Is there a complete gap above band 2 of a tetragonal lattice with space group P4₂/nmc?

An atom in the infinite continuum has H = −∇² + V with

V = 2.5 (sin x sin z − sin y sin z) + 2 (sin x sin 2z + sin y sin 2z).

The coordinates are the phases bᵢ·r of the cell's reciprocal basis, so ∇² = ∂x² + ∂y² + 0.75∂z², with energies in units of ħ²b₁²/2m. Reciprocal vectors G = (h, j, l) have integer entries, and |G|² = h² + j² + 0.75l². Bound Δ = min E₃(k) − max E₂(k), over the whole Brillouin zone of the primitive cell.

Bounds are rounded outwards (lower ones down, upper ones up), and squared distances are rounded up. Percentages and bounds on Δ come from the printed numbers, unless marked “before rounding” or “by slope”.

Term by term V ≥ −(2.5×2 + 2×2) = −9, and subdividing the cell proves V ≥ v = −5.01.

Symmetry and time reversal leave 1/16 of the zone, a polyhedron with corners Γ = (0, 0, 0), Z = (0, 0, 1/2), X = (1/2, 0, 0), R = (1/2, 0, 1/2), M = (1/2, 1/2, 0) and A = (1/2, 1/2, 1/2), where |k|² ≤ 11/16. Plane waves up to a cutoff give upper bounds. On the rest H(k) ≥ d(G) = (|G| − |k|max)² − 5.01. If every d exceeds −0.4, subtracting Σ V|G⟩⟨G|V/(d + 0.4) over them (Schur) gives a lower matrix, whose levels below −0.4 are lower bounds at every k. Where a coarse search puts the edges, the two matrices give:

G² up to | waves | least d | E₂ at A | E₃ at M
3 | 29 | (√4 − 0.829)² − 5.01 ≈ −3.6 | ≤ −1.11, no lower bound | ≤ −0.08, no lower bound
5.75 | 81 | (√6.75 − 0.829)² − 5.01 ≈ −1.9 | ≤ −1.66, no lower bound | ≤ −0.60, no lower bound
9.75 | 147 | (√10 − 0.829)² − 5.01 ≈ 0.4 | [−2.02, −1.77] | [−1.16, −0.69]
14.75 | 277 | (√15.75 − 0.829)² − 5.01 ≈ 4.8 | [−1.8194, −1.8098] | [−0.743, −0.723]
20 | 455 | (√20.75 − 0.829)² − 5.01 ≈ 8.9 | [−1.81486, −1.81396] | [−0.73137, −0.73046]

With 455 waves, the symmetry points and corners show that Δ ≤ −0.73 + 1.82 = 1.09:

k | levels for V = 0 | lower bands, roughly | E₂ | E₃
Γ | 0, 3/4 (×2) | −1.9 | [−1.83, −1.81] | [−0.54, −0.52]
Z | 3/16 (×2), 19/16 (×8) | −1.8 | [−1.85, −1.84] | [−0.48, −0.46]
X | 1/4 (×2), 1 (×4) | −1.8 | [−1.84, −1.83] | [−0.68, −0.66]
R | 7/16 (×4) | −1.8 | [−1.84, −1.83] | [−0.69, −0.67]
M | 1/2 (×4) | −1.8 | [−1.82, −1.81] | [−0.74, −0.73]
A | 11/16 (×8) | −1.8 | [−1.82, −1.81] | [−0.68, −0.66]

In between, use that H(k) − |k|² is affine in k. Cut the domain into eight cells and freeze the two lowest states of each centre. Their top Ritz value is at least E₂ and convex in k, so the corners prove E₂ ≤ −1.67:

corners (worst 6 cells) | top Ritz value there
(1/4, 1/4, 1/4), X, R, A | −1.77, −1.71, −1.76, −1.67
Γ, X, R, (1/4, 1/4, 1/4) | −1.68, −1.75, −1.70, −1.77
(1/4, 1/4, 1/4), X, M, A | −1.77, −1.70, −1.74, −1.69
Γ, Z, R, (1/4, 1/4, 1/4) | −1.70, −1.77, −1.69, −1.78
(1/4, 1/4, 0), X, M, (1/4, 1/4, 1/4) | −1.79, −1.74, −1.72, −1.77
(1/4, 1/4, 1/4), (1/4, 1/4, 1/2), R, A | −1.78, −1.80, −1.75, −1.72

For E₃, cut the domain afresh, and in each cell add to the lower matrix a large multiple of the projector on the centre's two lowest states. That has rank two, so the least eigenvalue μ is still at most E₃. For any point c, μ − |k − c|² is concave in k, so its least value at the corners bounds the whole cell. With rounded entries this gives E₃ ≥ −0.83:

corners (worst 6 cells) | μ there | c | squared distance to c | least difference
(1/4, 1/4, 0), X, M, (1/4, 1/4, 1/4) | −0.65, −0.70, −0.80, −0.64 | (0.5, 0.35, 0) | 0.08, 0.13, 0.03, 0.12 | −0.83
(1/4, 1/4, 1/4), X, M, A | −0.64, −0.68, −0.77, −0.71 | (0.5, 0.34, 0.17) | 0.08, 0.14, 0.05, 0.11 | −0.82
(1/4, 1/4, 1/4), Z, R, A | −0.64, −0.49, −0.72, −0.78 | (0.48, 0.31, 0.5) | 0.11, 0.33, 0.10, 0.04 | −0.82
Γ, Z, R, (1/4, 1/4, 1/4) | −0.58, −0.49, −0.78, −0.63 | (0.36, 0, 0.36) | 0.23, 0.15, 0.04, 0.09 | −0.82
Γ, X, R, (1/4, 1/4, 1/4) | −0.56, −0.71, −0.74, −0.65 | (0.4, 0, 0.29) | 0.23, 0.08, 0.05, 0.09 | −0.79
(1/4, 1/4, 1/4), (1/2, 1/4, 1/4), R, A | −0.65, −0.69, −0.69, −0.73 | (0.5, 0.29, 0.5) | 0.12, 0.05, 0.09, 0.05 | −0.78

Conversely, E₂ ≥ −1.81486 at A and E₃ ≤ −0.73046 at M, so Δ ≤ 1.08440. The slack is the distance to that, as a share of its size. Now bisect the worst cell repeatedly, each half keeping its parent's bound if that is better. Here the corner values and distances aren't rounded. For comparison, the last column uses only that √(E + 5.01) has slope at most 1 in k, with at least as many cells.

cells | max E₂ ≤ | min E₃ ≥ | Δ ≥ | slack | time | Δ ≥, by slope
3 + 3 | −1.58 | −0.90 | 0.68 | 37% | 0.4 s | −2.45
8 + 8 | −1.67 | −0.82 | 0.85 | 22% | 1.6 s | −1.64
40 + 40 | −1.769 | −0.735 | 1.034 | 4.6% | 8.9 s | −0.58
200 + 200 | −1.803 | −0.732 | 1.071 | 1.2% | 47 s | 0.24
800 + 200 | −1.8123 | −0.7314 | 1.0809 | 0.32% | 68 s | 0.59

So 1.0809 ≤ Δ ≤ 1.08440, and the gap is complete. Before rounding, the cutoff's uncertainty in the two levels behind the upper bound makes up 53% of this interval. The cells that could still hold the edges are too spread out to locate them.

The same proof at other depths gives:

V scaled by | max E₂ | min E₃ | Δ
0.25 | [0.32, 0.34] | [0.40, 0.42] | [0.06, 0.10]
0.5 | [−0.31, −0.30] | [0.15, 0.16] | [0.45, 0.47]
0.75 | [−1.04, −1.02] | [−0.24, −0.23] | [0.78, 0.81]
1 | [−1.81486, −1.8123] | [−0.7314, −0.73046] | [1.0809, 1.08440]